Temple's bound for Be₂H₆¹³⁺ as a piece of the triangular lattice

Nuclei 1–8, of charges 1, 4, 4, 1, 1, 1, 1, 1, are fixed in the xy plane at (0,1), (1,0), (1,2), (2,1), (3,0), (3,2), (5,0) and (5,2), with x in units of 0.3 and y in units of 0.3√3. An electron in ℝ³, at distances r₁, …, r₈ from them, has H = −½Δ − 1/r₁ − 4/r₂ − 4/r₃ − 1/r₄ − … − 1/r₈ in atomic units. We enclose its ground energy E from a trial function's mean ⟨H⟩ and variance σ².

Bounds are rounded outwards (lower ones down, upper ones up), and gaps come from the printed numbers. Each basis's ⟨H⟩ and Eckart's numerator are rounded up, and ρ and Eckart's denominator down.

The point group C₂v makes the sites within {2,3}, {5,6} and {7,8} equivalent. The distances, which the sums use unrounded, are
site | to 1 | to 2 | to 3 | to 4 | to 5 | to 6 | to 7 | to 8 | others' charge/distance, summed | ⟨H⟩ in its 1s orbital
1 | 0 | 0.6 | 0.6 | 0.6 | 1.04 | 1.04 | 1.59 | 1.59 | 18.2 | −10.8
2 | 0.6 | 0 | 1.04 | 0.6 | 0.6 | 1.2 | 1.2 | 1.59 | 11.1 | −19.0
4 | 0.6 | 0.6 | 0.6 | 0 | 0.6 | 0.6 | 1.04 | 1.04 | 20.3 | −11.4
5 | 1.04 | 0.6 | 1.2 | 0.6 | 0 | 1.04 | 0.6 | 1.2 | 16.1 | −10.4
7 | 1.59 | 1.2 | 1.59 | 1.04 | 0.6 | 1.2 | 0 | 1.04 | 10.9 | −8.94

The ground state has no node, so the group leaves it unchanged, and all trial functions below are invariant too. If ρ is at most the next level of that symmetry, then ⟨(H−E)(H−ρ)⟩ ≥ 0, so E ≥ ⟨H⟩ − σ²/(ρ − ⟨H⟩) once ⟨H⟩ < ρ. Birman–Schwinger with N Sturmian shells on each of the 8 sites and a bounded tail certifies these floors under the first three such levels:
N | lowest | second | third | time
2 | −27.5 | −18.0 | −16.6 | 20 ms
4 | −21.6 | −14.2 | −12.8 | 30 ms
6 | −20.8 | −13.7 | −11.9 | 80 ms
8 | −20.7 | −13.6 | −11.7 | 0.2 s
12 | −20.55 | −13.52 | −11.55 | 3.3 s
So take ρ = −13.6.

As a first trial function u, add up
−e^(−1.5r₁²) + 3e^(−12r₁²);
e^(−1.5rᵢ²) + 10e^(−12rᵢ²) for i = 2,3;
4e^(−1.5r₄²) + 4e^(−12r₄²);
−e^(−1.5rᵢ²) + e^(−12rᵢ²) for i = 5,6.
With T = −½Δ and V = T − H, normalized u has ⟨T⟩ = 6.43, ⟨V⟩ = 26.26, ‖Tu‖² = 138.3, 2⟨Tu,Vu⟩ = 507.3 and ⟨V²⟩ = 839.1. So ⟨H⟩ is in [−19.83, −19.82] and σ² = ‖Hu‖² − ⟨H⟩² ≈ 138.3 − 507.3 + 839.1 − 393.1, from unrounded integrals, is at most 77.1, which gives E ≥ −19.83 − 77.1/6.22 ≥ −32.3.

Now give each site Gaussians with exponents 0.3×2.5ʲ, j = 0–31 for s, 1–10 for p, 1–6 for d and 2–4 for f, and keep their combinations of that symmetry; the interval integrals take 24 s. Temple uses the Ritz vector, and Lehmann's bound is Temple's maximized over the basis, which grows in j or in angular momentum, whichever gives the smaller σ². The split is the percentage of σ² within 0.03 of a site, from 0.03 to 0.3, and beyond 0.3 (uncertified).
basis | size | ⟨H⟩ | σ² ≤ | split | Temple | Lehmann | its gap/(−E)
s, j≤3 | 20 | −19.70 | 51.1 | 34/54/12 | −28.1 | −23.2 | 17%
s, j≤6 | 35 | −20.38 | 42.2 | 80/17/3 | −26.7 | −22.4 | 9.9%
s, j≤10 | 55 | −20.40 | 10.6 | 77/12/11 | −22.0 | −21.5 | 5.4%
s, j≤15 | 80 | −20.408 | 3.21 | 28/37/35 | −20.88 | −20.82 | 2.0%
sp, j≤15 | 160 | −20.498 | 0.962 | 90/6/4 | −20.64 | −20.62 | 0.60%
sp, j≤20 | 185 | −20.4980 | 0.186 | 50/32/18 | −20.525 | −20.522 | 0.12%
spd, j≤20 | 263 | −20.4991 | 0.0912 | 95/3/2 | −20.513 | −20.512 | 0.063%
spd, j≤25 | 288 | −20.49912 | 0.0141 | 70/19/11 | −20.5012 | −20.5009 | 0.0087%
spd, j≤31 | 318 | −20.499128 | 0.00573 | 27/46/27 | −20.49996 | −20.49966 | 0.0026%
spdf, j≤31 | 366 | −20.499149 | 0.00159 | 47/29/24 | −20.49938 | −20.49934 | 0.00093%
In the last row Temple's bound is 0.00159/6.90 ≈ 0.00023 under ⟨H⟩, and beats the Sturmian floor −20.55.

Raising the top exponent from 2.7×10⁷ to 2.7×10⁹ divides σ² by 6.5 and lifts Temple's bound by 0.012, while the unrounded ⟨H⟩ moves by less than 10⁻⁹. A missing cusp costs variance in proportion to (charge × ψ)² at the site. The best ψ has |ψ| = 0.88 at {1}, |ψ| = 2.8 at {2,3}, |ψ| = 1.2 at {4}, |ψ| = 0.43 at {5,6} and |ψ| = 0.040 at {7,8}, which, counting every site, predicts shares of <1%, 99%, 1%, <1% and <1%; within 0.03 of the sites, the row spd, j≤20 has <1%, 99%, 1%, <1% and <1%. In the row s, j≤6, Lehmann's vector cuts Temple's error, measured from −20.499149, 3.3-fold although only 47% of it is the wanted state; 49% is the last row's second Ritz state, at −13.5.

Leaving out some of the 366 functions moves the two unrounded bounds as follows:
left out | ⟨H⟩ rises by | Lehmann falls by
j>10 | 0.00011 | 0.44
exponents up to 0.75 | 8.9×10⁻⁶ | 2.6×10⁻⁵
p | 0.0028 | 0.036
d | 0.00080 | 0.0072
f | 2.1×10⁻⁵ | 0.00032
those on {1} | 0.0036 | 0.039
those on {2,3} | 0.53 | 0.94
those on {4} | 0.0067 | 0.057
those on {5,6} | 0.0017 | 0.013
those on {7,8} | 1.4×10⁻⁵ | 0.00022

With ρ = −18 from N = 2, Temple's last gap would be 0.00064 in place of 0.00023. Ignoring symmetry, ρ couldn't exceed the first excited level, about −18.30 (uncertified), which would widen the gap at least 3.1-fold. Lehmann's method with two levels under ρ = −11.6 gives E ≥ −20.49930. Its floor for the second level of this symmetry, with the second Ritz value, puts that level in [−13.49711, −13.49676], which is [7.00203, 7.00254] above E. By Eckart's inequality, at most (⟨H⟩ − E)/(ρ − E) ≤ 0.00016/6.89 ≤ 2.4×10⁻⁵ of the last Ritz vector's squared norm lies outside the true state. Altogether −20.4993 ≤ E ≤ −20.499149.